Model of an ion on sidebands of two modes: which of two sectors lies lower

A doublet (σz = ±1, σ₊ = σ₋† = |↑⟩⟨↓|) couples to untruncated oscillators a and b. In units of a's quantum,
H = a†a + b†b + 0.25σz + 0.1(a²σ₊ + a†²σ₋) + 1.5(b†σ₊ + bσ₋).
E₁ is the lowest energy among the states that H connects to |0,0,↓⟩ (no quanta in a, none in b), and E₂ the same for |1,0,↓⟩. Enclose E₂ − E₁.

Bounds are rounded outwards (lower ones down, upper ones up), and pivots are rounded down. Gaps come from the printed numbers.

First sector. a²σ₊ annihilates |0,0,↓⟩, and b†σ₊ and a†²σ₋ alternately generate |0,0,↓⟩, |0,1,↑⟩, |2,1,↓⟩, |2,2,↑⟩, |4,2,↓⟩, …. In this chain d(n) = ⟨n|H|n⟩ and β(n) = ⟨n−1|H|n⟩², counting sites from 0.
|2j,j,↓⟩: d(2j) = 2j + j − 0.25 = 3j − 0.25, β(2j) = 0.01(2j)(2j−1).
|2j,j+1,↑⟩: d(2j+1) = 2j + (j+1) + 0.25 = 3j + 1.25, β(2j+1) = 2.25(j+1).
Thus d = −0.25, 1.25, 2.75, 4.25, 5.75, 7.25, 8.75, 10.25, … and β = 0, 2.25, 0.02, 4.5, 0.12, 6.75, 0.3, 9, ….

Second sector. a²σ₊ annihilates |1,0,↓⟩, and b†σ₊ and a†²σ₋ alternately generate |1,0,↓⟩, |1,1,↑⟩, |3,1,↓⟩, |3,2,↑⟩, |5,2,↓⟩, ….
|2j+1,j,↓⟩: d(2j) = (2j+1) + j − 0.25 = 3j + 0.75, β(2j) = 0.01(2j+1)(2j).
|2j+1,j+1,↑⟩: d(2j+1) = (2j+1) + (j+1) + 0.25 = 3j + 2.25, β(2j+1) = 2.25(j+1).
Thus d = 0.75, 2.25, 3.75, 5.25, 6.75, 8.25, 9.75, 11.25, … and β = 0, 2.25, 0.06, 4.5, 0.2, 6.75, 0.42, 9, ….

In the first sector, ψ = (50, −31, 1, −1) has Σψ² = 3463 and Σdψ² = −625 + 1201.25 + 2.75 + 4.25 = 583.25, and the links subtract 2(1550√2.25 + 31√0.02 + 1√4.5) ≥ 4663, so ⟨H⟩ ≤ (583.25 − 4663)/3463 ≤ −1.178. For any weight q > 0, a link can lower the energy by at most qψ(n)² + (β/q)ψ(n−1)², by a completed square. So H ≥ diag R, with R(n) = d(n) − q(n) − β(n+1)/q(n+1) and q(0) = 0. In the second sector, q(2j) = 2j+1 and q(2j+1) = 2.5(j+1) give, for n ≥ 1,
R(2j) = 3j + 0.75 − (2j+1) − 0.9 = j − 1.15,
R(2j+1) = 3j + 2.25 − 2.5(j+1) − 0.01(2j+2) = 0.48j − 0.27.
Beyond site 3, R(n) ≥ R(5) = 0.69 ≥ x = −0.184, so there the pivots of H − x, eliminated inwards by p(n) = d(n) − x − β(n+1)/p(n+1), are at least q(n). From q(4) = 5, rounding down:
p(3): 5.434 − 0.2/5 → 5.394
p(2): 3.934 − 4.5/5.394 → 3.099
p(1): 2.434 − 0.06/3.099 → 2.414
p(0): 0.934 − 2.25/2.414 → 0.001
All are positive, so E₂ ≥ −0.184 > −1.178 ≥ E₁.

Conversely, for E₂, ψ = (50, −31, 2, −1) has Σψ² = 3466 and Σdψ² = 1875 + 2162.25 + 15 + 5.25 = 4057.5, and the links subtract 2(1550√2.25 + 62√0.06 + 2√4.5) ≥ 4688.8, so ⟨H⟩ ≤ (4057.5 − 4688.8)/3466 ≤ −0.182. For E₁, q(2j) = 1.25(2j) and q(2j+1) = 2.5(j+1) give
R(2j) = 3j − 0.25 − 1.25(2j) − 0.9 = 0.5j − 1.15,
R(2j+1) = 3j + 1.25 − 2.5(j+1) − 0.008(2j+1) = 0.484j − 1.258.
Beyond site 3, R(n) ≥ R(5) = −0.29 ≥ x = −1.18, and from q(4) = 5:
p(3): 5.43 − 0.12/5 → 5.406
p(2): 3.93 − 4.5/5.406 → 3.097
p(1): 2.43 − 0.02/3.097 → 2.423
p(0): 0.93 − 2.25/2.423 → 0.001
Hence 0.994 ≤ E₂ − E₁ ≤ −0.182 + 1.18 = 0.998.

With more digits, and the two gaps' sum relative to the splitting of about 0.996:
last site kept | E₁ | E₂ | both gaps/splitting | decided | time
1 | [−1.1793, −1.1770] | [−0.1827, −0.1770] | 0.0080 | yes | 8 ms
2 | [−1.17888, −1.17845] | [−0.1826, −0.1812] | 0.0018 | yes | 7 ms
3 | [−1.1788389, −1.1788366] | [−0.182427, −0.182415] | 1.4e-5 | yes | 8 ms
So 0.996409 ≤ E₂ − E₁ ≤ 0.996424 from the last row, against 1 without the coupling. The last row's upper states have ⟨a†a⟩ ≈ 0.00133, ⟨b†b⟩ ≈ 0.278 and ⟨σz⟩ ≈ −0.446, against ⟨a†a⟩ ≈ 1.00, ⟨b†b⟩ ≈ 0.280 and ⟨σz⟩ ≈ −0.443 (uncertified).

With the couplings scaled by λ:
λ | E₂ − E₁
0.25 | [0.999, 1.000]
0.5 | [0.999, 1.000]
0.75 | [0.998, 0.999]
1 | [0.996, 0.997]
1.25 | [0.993, 0.994]
1.5 | [0.989, 0.990]
2 | [0.977, 0.978]